Ground-state bootstrap of three coupled Kerr oscillators with two-photon driving

Bosonic modes a, b and c have, with no cut-off on the number of quanta,
  H = a†²a² + a†a + 2(a†² + a²) + b†²b² + b†b + 2(b†² + b²) + c†²c² + c†c + 2(c†² + c²) − 0.5(a†b† + ab) − 0.5(a†c† + ac).
Bound its lowest eigenvalue E₀ on both sides.

Bounds, including derived ones, are rounded outwards (lower ones down, upper ones up). Widths and growth factors come from the printed numbers, and keep two significant digits.

Means are taken in a ground state, averaged over (a, b, c) → (−a, −b, −c), (b, c) → (c, b) and complex conjugation, so they are real. The equations of motion are
  [a, H] = 2a†a² + 4a† + a − 0.5b† − 0.5c†
  [b, H] = 2b†b² − 0.5a† + 4b† + b
  [c, H] = 2c†c² − 0.5a† + 4c† + c
Stationarity, ⟨[O, H]⟩ = 0, gives
  O = a²: 4⟨a†a³⟩ + 4⟨a²⟩ + 8⟨a†a⟩ − ⟨b†a⟩ − ⟨c†a⟩ + 4 = 0
  O = a†b: −2⟨a†b†a²⟩ + 2⟨b†²ab⟩ − 0.5⟨a²⟩ + 0.5⟨b²⟩ + 0.5⟨bc⟩ = 0
  O = ab: 2⟨a†a²b⟩ + 2⟨b†ab²⟩ − 0.5⟨a†a⟩ + 2⟨ab⟩ + 8⟨b†a⟩ − 0.5⟨b†b⟩ − 0.5⟨c†b⟩ − 0.5 = 0
  O = b²: 4⟨b†b³⟩ − ⟨b†a⟩ + 4⟨b²⟩ + 8⟨b†b⟩ + 4 = 0
  O = c²: 4⟨c†c³⟩ − ⟨c†a⟩ + 4⟨c²⟩ + 8⟨c†c⟩ + 4 = 0
No operator lowers the ground energy, so ⟨O†[H, O]⟩ ≥ 0:
  O = a: −2⟨a†²a²⟩ − 4⟨a²⟩ − ⟨a†a⟩ + 0.5⟨ab⟩ + 0.5⟨ac⟩ ≥ 0
  O = a†: 2⟨a†²a²⟩ + 4⟨a²⟩ + 5⟨a†a⟩ − 0.5⟨ab⟩ − 0.5⟨ac⟩ + 1 ≥ 0
  O = b: −2⟨b†²b²⟩ + 0.5⟨ab⟩ − 4⟨b²⟩ − ⟨b†b⟩ ≥ 0
  O = b†: 2⟨b†²b²⟩ − 0.5⟨ab⟩ + 4⟨b²⟩ + 5⟨b†b⟩ + 1 ≥ 0
  O = a†a: −8⟨a²⟩ + 0.5⟨ab⟩ + 0.5⟨ac⟩ ≥ 0
  O = a†b: 2⟨a†²b†a²b⟩ − 2⟨a†b†²ab²⟩ + 0.5⟨a†a²b⟩ + 4⟨b†a²b⟩ − 4⟨a†ab²⟩ + 4⟨a†b†ab⟩ − 0.5⟨b†ab²⟩ − 0.5⟨b†abc⟩ − 2⟨b†²b²⟩ + ⟨ab⟩ − 4⟨b²⟩ ≥ 0

By themselves, squares O†O with O above degree 2 add nothing, since their leading terms can't cancel. They count in the rows that impose both ⟨O†O⟩ ≥ 0 and ⟨O†[H, O]⟩ ≥ 0. The table has the least and greatest ⟨H⟩ that the constraints allow, for all O up to a degree, from exactly checked semidefinite duals. The width between them is relative to 0.0548, the best upper bound's gain over the best coherent state, whose energy is about −10.1180.

constraints | free moments | lower | upper | width | seconds
squares only | 46 | −10.6303 | none | — | 0.09
both, degree 2 | 81 | −10.6303 | −4.6525 | 110 | 0.3
both, degree 3 | 272 | −10.1826 | −8.8544 | 24 | 11

A trial state with 18 oscillator states a mode gives E₀ ≤ −10.1728. With constraints left out at degree 3, each bound's distance from the opposite end of the best interval, [−10.1826, −10.1728], grows by the factor in brackets:

restriction | lower | upper
O above degree 2 only annihilates | −10.5453 (×38) | −5.7661 (×3.3)
O above degree 2 has at most one creation operator | −10.2009 (×2.9) | −6.3825 (×2.9)
no O above degree 2 mixes modes | −10.2291 (×5.7) | −6.9172 (×2.5)
⟨O†[H, O]⟩ ≥ 0 only to degree 2, stationarity kept | −10.1826 (×1.0) | −6.8791 (×2.5)
⟨O†O⟩ only to degree 2 | −10.2308 (×5.9) | −6.5740 (×2.7)

With ⟨H⟩ at most the trial state's energy, the constraints bound other means, beside uncertified values.

mean of | certified at degree 3 | an optimum with squares only
a†a | [1.936, 1.962] | 1.78
b†b | [1.697, 1.723] | 1.55
a†²a² | [3.833, 3.874] | 3.85
a†² + a² | [−3.929, −3.903] | −3.92
a†b + b†a | [−3.672, −3.616] | −3.31
a†b† + ab | [3.691, 3.736] | 3.63
a†b†ab | [3.447, 3.506] | 3.50

The best coherent state, rounded to a = −1.4i, b = 1.3i and c = 1.3i, gives E₀ ≤ −10.1062. The ratio ⟨a†²a²⟩/⟨a†a⟩² is in [0.995, 1.034], which doesn't decide between bunching and antibunching. The covariance of a†a and b†b is positive, in [0.06, 0.23].